Temple's bound by hand for the lowest Pᵉ level of charges −2, −3, +6 with masses 5, 1, ∞

Particles 1, 2 and 3 have charges −2, −3, +6 and masses 5, 1, ∞, and move in continuous space. With ħ = 1,
H = p₁²/10 + p₂²/2 − 12/r₁ − 18/r₂ + 6/r₁₂,
where r₁ and r₂ are measured from particle 3.
The Pᵉ sector has L = 1 and even parity. It has no s orbitals, so its continuum starts at E∞ = −90, the 2p energy of the pair (1, 3). Enclose its lowest level E₁ with a single exponential, relative to the binding energy B = E∞ − E₁.

Bounds are rounded outwards (lower ones down, upper ones up). Gaps and the final percentages come from the printed numbers.

The next level. Removing the positive term 6/r₁₂ lowers the first levels to −130.5 (2p2p), −108 (2p3p), −801/8 (2p4p) and −96.48 (2p5p). On 2p2p, 2p3p and 2p4p, r₁₂ has the matrix D ≈ [0.2921, −0.09498, −0.03927; −0.09498, 0.7009, −0.2071; −0.03927, −0.2071, 1.281], and by Cauchy–Schwarz 1/r₁₂ is at least the operator that is D⁻¹ on them and 0 elsewhere (Bazley's projection). Adding 6D⁻¹ to their energies gives [−108.72, 3.31, 1.20; 3.31, −98.51, 1.64; 1.20, 1.64, −95.14], with eigenvalues −109.73, −98.58 and −94.06. 2p5p and the higher states stay put, so, rounding down, E₂ ≥ −98.6. With no level in between, (H − E₁)(H + 98.6) ≥ 0, which is Temple's E₁ ≥ ⟨H⟩ − σ²/(−98.6 − ⟨H⟩) for a state with ⟨H⟩ < −98.6 and variance σ².

An uncorrelated function. Take φ = A exp(−30r₁ − 3r₂), with wⱼ = xⱼ + iyⱼ, A = w₁z₂ − z₁w₂ and θᵢ the angle at particle i:
Hφ/φ = −94.5 − 12/r₂ + 6/r₁₂.
Here ⟨1/r₂⟩ = 1.5 and ⟨1/r₁₂⟩ ≈ 1.4856, so ⟨H⟩ ≈ −94.500 − 18.000 + 8.914 = −103.586, which rounds up to −103.58. Also ⟨1/r₁₂²⟩ ≈ 2.9197, ⟨1/r₂²⟩ = 3 and ⟨1/(r₂r₁₂)⟩ = 85845/29282. The covariances of 1/r₂ and 1/r₁₂ are
[0.7500, 0.7033; 0.7033, 0.7127].
Weighted by the coefficients in Hφ/φ, the diagonal gives 108.0 + 25.7 and the cross terms −101.3, so σ² ≈ 32.4. Subtracting 32.4/4.98 gives −110.09 ≤ E₁ ≤ −103.58.

A correlated function. Take φ = A exp(−30r₁ − 3r₂ + 0.15r₁₂):
Hφ/φ = −94.5135 − 12/r₂ + 5.64/r₁₂ + 0.9 cos θ₁ + 0.45 cos θ₂.
Here ⟨1/r₂⟩ ≈ 1.42565, ⟨1/r₁₂⟩ ≈ 1.41199, ⟨cos θ₁⟩ ≈ 0.0991328 and ⟨cos θ₂⟩ ≈ 0.991328, so ⟨H⟩ ≈ −94.5135 − 17.1078 + 7.9636 + 0.0892 + 0.4461 = −103.1224, which rounds up to −103.12. The covariances of 1/r₂, 1/r₁₂, cos θ₁ and cos θ₂ are
[0.6785, 0.6380, 0.04254, −0.01053; 0.6380, 0.6444, −0.001009, −0.01009; 0.04254, −0.001009, 0.1984, −6.728e-4; −0.01053, −0.01009, −6.728e-4, 4.349e-4].
Weighted by the coefficients in Hφ/φ, the diagonal gives 97.70 + 20.50 + 0.16 + 0.00009 and the cross terms −87.23, so σ² ≈ 31.1. Subtracting 31.1/4.52 gives −110.01 ≤ E₁ ≤ −103.12.

For scale, a separate calculation with 126 Hylleraas terms gives −108.80446 ≤ E₁ ≤ −108.80419, whose upper end gives B ≈ 18.8. These are several choices of exp(−αr₁ − βr₂ + γr₁₂), some tuned on a coarse grid:
choice | α, β, γ | E₁ ≤ | σ² | E₁ ≥ | gap/B
hydrogenic | 30, 9, 0 | −105.38 | 179 | −131.8 | 1.4
tuned for ⟨H⟩ at γ = 0 | 30, 6.5, 0 | −108.65 | 24.23 | −111.07 | 0.13
tuned for Temple at γ = 0 | 30, 3, 0 | −103.58 | 32.4 | −110.09 | 0.35
tuned for ⟨H⟩ | 30, 6.5, 0.3 | −108.72 | 15.27 | −110.23 | 0.080
tuned for Temple | 30, 3, 0.15 | −103.12 | 31.1 | −110.01 | 0.37
exact cusps | 30, 9, 2.5 | −108.35 | 40.8 | −112.54 | 0.22

One more term, ψ = (1 + t f) A exp(−30r₁ − 3r₂ + 0.15r₁₂), with t chosen for the lower bound:
f | t | E₁ ≤ | σ² | E₁ ≥ | gap/B
r₂² | −0.074 | −103.54 | 31.73 | −109.97 | 0.34
The table leaves out f = r₁₂, r₁₂², r₁r₂ cos θ₃, (r₁ − r₂)², r₁r₂, r₁, r₂ and (r₁₂ − r₂), each of which removes under 3% of the lower bound's error. For f = r₂², in Lehmann's form, E₁ ≥ −98.6 + ‖(H + 98.6)ψ‖²/⟨ψ|H + 98.6|ψ⟩ ≈ −98.6 − (51.59 + 36.23t + 15.53t²)/(4.522 + 2.703t − 1.916t²), which at t = −0.074 is at least −109.97.

Measured from −108.80419, that function's upper bound is 28% of B higher and its lower bound 6.2% lower, against 120% without repulsion. Bazley's small matrix itself gives E₁ ≥ −109.8, which is 5.3% lower, and so beats every Temple bound from these one- and two-term functions.